Barta's bound for the XXZ model on a fan of 4 triangles

For 6 spins 1/2, H = Σ (−SᵢˣSⱼˣ − SᵢʸSⱼʸ + 0.5 SᵢᶻSⱼᶻ) over 9 bonds: 1–2, 1–6, 2–3, 2–6, 3–4, 3–6, 4–5, 4–6, 5–6. Bound the lowest energy E with total Sᶻ = 0, and the step from E to the lowest energy with Sᶻ = 1.

Bounds are rounded outwards (lower ones down, upper ones up) unless marked “about”, and the stars' minima are rounded down. Errors and the step's range come from the printed bounds.

Every exchange element is −1/2, though the graph has odd loops, so E ≥ min Hψ/ψ for any ψ > 0 on the 20 configurations with 3 spins down. If a counts antiparallel bonds, ψ = 1 has Hψ/ψ = 1.125 − 0.75a. As a is at most 7 and averages 9×2×3×3/(6×5) = 27/5, −4.125 ≤ E ≤ −2.925.

Take ψ = tᵃ with t = 1.31. Exchanging an antiparallel bond's spins adds −½t^(the change in a) to the diagonal energy. The worst configuration at each a:
a | configurations | down spins of the worst | Hψ/ψ
7 | 2 | {1,3,5} | −0.625 − ½(4t⁻¹ + 3t⁻²) ≥ −3.026
6 | 8 | {1,3,4} | −0.375 − ½(t + 3 + 2t⁻¹) ≥ −3.294
5 | 6 | {2,3,4} | −0.125 − ½(t² + 2t + 2) ≥ −3.294
4 | 4 | {1,2,3} | 0.125 − ½(2t² + t + 1) ≥ −2.747
So E ≥ −3.294. Raising t worsens the row a = 5, and lowering it a = 6. Numerically, those values of a hold 23% and 50% of the true state's weight.

For comparison, a star of d bonds with Sᶻ = m has its lowest level at −Δ/4 − ½√((d+1)²/4 + (Δ² − 1)m²) if |m| ≤ (d − 1)/2, where Δ = 0.5 is the zz coupling. Its polarized states, at Δd/4, lie higher. H is half the sum of the stars of 2, 3 and 5 bonds around every site, with the minima −0.125 − ½√(1.5² − 0.75×0.5²), −0.125 − 4/4 and −0.125 − 6/4, so E ≥ ½(−2×0.844 − 3×1.125 − 1.625) = −3.344.

The eigenvector certifies −3.11222 ≤ E ≤ −3.11221. Barta's and Rayleigh's bounds, each optimized, with parameters counted after symmetry and errors relative to that upper end:
  tᵃ (1 parameter): −3.294 (5.8%) and −3.101 (0.36%)
  a factor per bond (4 parameters): −3.131 (0.60%) and −3.11178 (0.014%)
  + pairs at distance 2 (5 parameters): −3.11222 (<0.001%) and −3.11221 (<0.001%)
Rayleigh's best t is about 1.322, and at its unrounded value Barta's bound is about −3.32.

With 2 spins down, such functions give [−2.67189, −2.67188]. So by them alone the step lies between −2.67189 + 3.11221 = 0.44032 and −2.67188 + 3.11222 = 0.44034. That sector's eigenvector certifies [−2.67189, −2.67188], and the two eigenvectors put the difference in [0.44032, 0.44034].